A renormalized lower bound for the chain with the chiral three-spin term XXZ in a field

Each site n ∈ ℤ has a spin ½, with Pauli matrices Xₙ, Yₙ, Zₙ, and

H = Σₙ [XₙXₙ₊₁Zₙ₊₂ − 0.5 Zₙ].

Bound the ground-state energy per site, e, by consistent marginals that a matrix-product tensor compresses.

Bounds are rounded outwards (lower ones down, upper ones up). Gaps come from the printed numbers.

Take the matrix-product state with A(↑) = [[2, 0], [0, 0]] and A(↓) = [[0, −1], [1, 0]]. On the entries 11, 12, 22 of a symmetric M, its transfer map M → ΣAMAᵀ is [[4, 0, 1], [0, −1, 0], [1, 0, 0]], with leading eigenvalue 2 + √5 ≈ 4.24. Contracting with the fixed point [[0.809, 0], [0, 0.191]] (shown rounded) on both sides gives ⟨XₙXₙ₊₁Zₙ₊₂⟩ = −0.3752 and ⟨Zₙ⟩ = 0.7889, so e ≤ −0.7696. Bond dimension χ = 48 gives e ≤ −0.796015. The best product state found has −0.707107, which puts the correlation energy at about 0.088908. Gaps to −0.796015, in brackets below, are fractions of that.

Minimizing the energy over density matrices of a window whose left and right marginals agree gives e ≥ −1.078 on 3 sites (317%), −0.867 on 4 (80%), −0.7999 on 5 (4.4%), −0.7993 on 6 (3.7%), −0.7978 on 7 (2.0%) and −0.796095 on 8 (0.090%), the last in 13 s.

Beyond six sites, keep only ω = (1⊗W⊗1)ρ(1⊗W⊗1)ᵀ, of side 4χ², where W sends the inner spins to the product of their matrices: ↑↑ → [[4, 0], [0, 0]], ↑↓ → [[0, −2], [0, 0]], ↓↑ → [[0, 0], [2, 0]], ↓↓ → [[−1, 0], [0, −1]], and so on. If R and L multiply in one more spin's matrix on the right and on the left, the next length's ω′ ⪰ 0 has tr_right ω′ = (1⊗R)ω(1⊗R)ᵀ and tr_left ω′ = (L⊗1)ω(L⊗1)ᵀ. The state is also averaged over the rotation by π about z, which the six-site ρ must respect. The true state meets all these conditions whatever the tensor, so each entry below is a lower bound on e. A column ends when it stalls, closes the gap or grows costly.

sites | side of ρ | the tensor above | a χ = 3 tensor with energy −0.7936 | a χ = 4 tensor with energy −0.79548
8 | 256 | −0.7975 (1.7%), 0.09 s | −0.79650 (0.55%), 0.3 s | −0.79626 (0.28%), 3 s
12 | 4096 | −0.7975 (1.7%), 0.2 s | −0.79640 (0.43%), 1 s | −0.79619 (0.20%), 12 s
16 | 65536 | −0.7975 (1.7%), 0.3 s | −0.79640 (0.43%), 2 s | −0.79619 (0.20%), 20 s

With χ = 2, 3 or 4, compression by these tensors does no better than eight full sites. A random χ = 2 tensor gives −0.79685 (0.94%) on 12 sites, which beats the tensor above there. Altogether −0.796095 ≤ e ≤ −0.796015. The lower bound comes from the uncompressed window of eight sites, and the upper from the state with χ = 48, by separate certificates that are not printed.

uncertified mean | optimum on 16 sites, χ = 4 | a trial state of large χ
XₙXₙ₊₁Zₙ₊₂ | −0.4266 | −0.4257
Zₙ | 0.7391 | 0.7406